The Jordan–Wigner solution of a cluster–Ising model in a field on a pentagon

Each site has a spin ½ with Pauli matrices X, Y, Z, and a string is a product of these. Enclose the lowest eigenvalue E₀ of
  (a) H = −X₁Z₂X₃ − X₂Z₃X₄ − X₃Z₄X₅ − X₁X₄Z₅ − Z₁X₂X₅ − X₁X₂ − X₂X₃ − X₃X₄ − X₄X₅ − X₁X₅ − 3Z₁ − 3Z₂ − 3Z₃ − 3Z₄ − 3Z₅
  (b) H = −X₁Z₂X₃ − X₂Z₃X₄ − X₃Z₄X₅ − X₁X₄Z₅ − Z₁X₂X₅ − X₁X₂ − X₂X₃ − X₃X₄ − X₄X₅ − X₁X₅ − Z₁ − Z₂ − Z₃ − Z₄ − Z₅

Bounds, including intermediate ones, are rounded outwards (lower ones down, upper ones up). Percentages come from the rounded numbers as printed.

(a) Let aⱼ = Z₁⋯Zⱼ₋₁Xⱼ and bⱼ = Z₁⋯Zⱼ₋₁Yⱼ, which all anticommute and square to 1. The parity Π = Z₁Z₂Z₃Z₄Z₅ commutes with H. Then X₁Z₂X₃ = ia₃b₁, X₂Z₃X₄ = ia₄b₂, X₃Z₄X₅ = ia₅b₃, X₁X₄Z₅ = −ia₁b₄Π, Z₁X₂X₅ = −ia₂b₅Π, X₁X₂ = ia₂b₁, X₂X₃ = ia₃b₂, X₃X₄ = ia₄b₃, X₄X₅ = ia₅b₄, X₁X₅ = −ia₁b₅Π, Z₁ = −ia₁b₁, Z₂ = −ia₂b₂, Z₃ = −ia₃b₃, Z₄ = −ia₄b₄, Z₅ = −ia₅b₅. So H = Σ Mⱼₖ iaⱼbₖ in each sector. Rotating the a's and the b's separately makes M diagonal, so the levels are Σ ±ε over its singular values ε. The level −Σε has Π = sign det M, and each change of a sign flips Π.

For Π = 1, M = [[3, 0, 0, 1, 1], [−1, 3, 0, 0, 1], [−1, −1, 3, 0, 0], [0, −1, −1, 3, 0], [0, 0, −1, −1, 3]] and MMᵀ = [[11, −2, −3, 3, 2], [−2, 11, −2, −3, 3], [−3, −2, 11, −2, −3], [3, −3, −2, 11, −2], [2, 3, −3, −2, 11]], with characteristic polynomial x⁵ − 55x⁴ + 1145x³ − 11225x² + 52015x − 91809 = (x − 9)(x² − 23x + 101)². Its roots x = ε² give
  ε² = 9, so ε = 3
  ε² = 23/2 − 5√5/2, so 2.431 < ε < 2.432, twice
  ε² = 23/2 + 5√5/2, so 4.134 < ε < 4.135, twice
As det M = 303, no mode need be excited. The lowest level is at least −2.432 − 2.432 − 3 − 4.135 − 4.135 = −16.134 and at most −16.130.

For Π = −1, M = [[3, 0, 0, −1, −1], [−1, 3, 0, 0, −1], [−1, −1, 3, 0, 0], [0, −1, −1, 3, 0], [0, 0, −1, −1, 3]] and MMᵀ = [[11, −2, −3, −3, −2], [−2, 11, −2, −3, −3], [−3, −2, 11, −2, −3], [−3, −3, −2, 11, −2], [−2, −3, −3, −2, 11]], with characteristic polynomial x⁵ − 55x⁴ + 1145x³ − 10865x² + 42535x − 32761 = (x − 1)(x² − 27x + 181)². Its roots x = ε² give
  ε² = 1, so ε = 1
  ε² = 27/2 − √5/2, so 3.518 < ε < 3.519, twice
  ε² = 27/2 + √5/2, so 3.823 < ε < 3.824, twice
As det M = 181, the lowest mode must be excited. The lowest level is at least −3.519 − 3.519 − 3.824 − 3.824 + 1 = −13.686 and at most −13.682.

So −16.134 ≤ E₀ ≤ −16.130, and the ground state has Π = 1. The term-by-term bound, −25, is 55% deeper than this lower bound.

(b) For Π = 1, M = [[1, 0, 0, 1, 1], [−1, 1, 0, 0, 1], [−1, −1, 1, 0, 0], [0, −1, −1, 1, 0], [0, 0, −1, −1, 1]] and MMᵀ = [[3, 0, −1, 1, 0], [0, 3, 0, −1, 1], [−1, 0, 3, 0, −1], [1, −1, 0, 3, 0], [0, 1, −1, 0, 3]], with characteristic polynomial x⁵ − 15x⁴ + 85x³ − 225x² + 275x − 121 = (x − 1)(x² − 7x + 11)². Its roots x = ε² give
  ε² = 1, so ε = 1
  ε² = 7/2 − √5/2, so 1.543 < ε < 1.544, twice
  ε² = 7/2 + √5/2, so 2.148 < ε < 2.149, twice
As det M = 11, no mode need be excited. The lowest level is at least −1 − 1.544 − 1.544 − 2.149 − 2.149 = −8.386 and at most −8.382.

For Π = −1, M = [[1, 0, 0, −1, −1], [−1, 1, 0, 0, −1], [−1, −1, 1, 0, 0], [0, −1, −1, 1, 0], [0, 0, −1, −1, 1]] and MMᵀ = [[3, 0, −1, −1, 0], [0, 3, 0, −1, −1], [−1, 0, 3, 0, −1], [−1, −1, 0, 3, 0], [0, −1, −1, 0, 3]], with characteristic polynomial x⁵ − 15x⁴ + 85x³ − 225x² + 275x − 121 = (x − 1)(x² − 7x + 11)². Its roots x = ε² give
  ε² = 1, so ε = 1
  ε² = 7/2 − √5/2, so 1.543 < ε < 1.544, twice
  ε² = 7/2 + √5/2, so 2.148 < ε < 2.149, twice
As det M = −11, no mode need be excited. The lowest level is at least −1 − 1.544 − 1.544 − 2.149 − 2.149 = −8.386 and at most −8.382.

So −8.386 ≤ E₀ ≤ −8.382, and these bounds do not separate the two parities. The term-by-term bound, −15, is 79% deeper than this lower bound.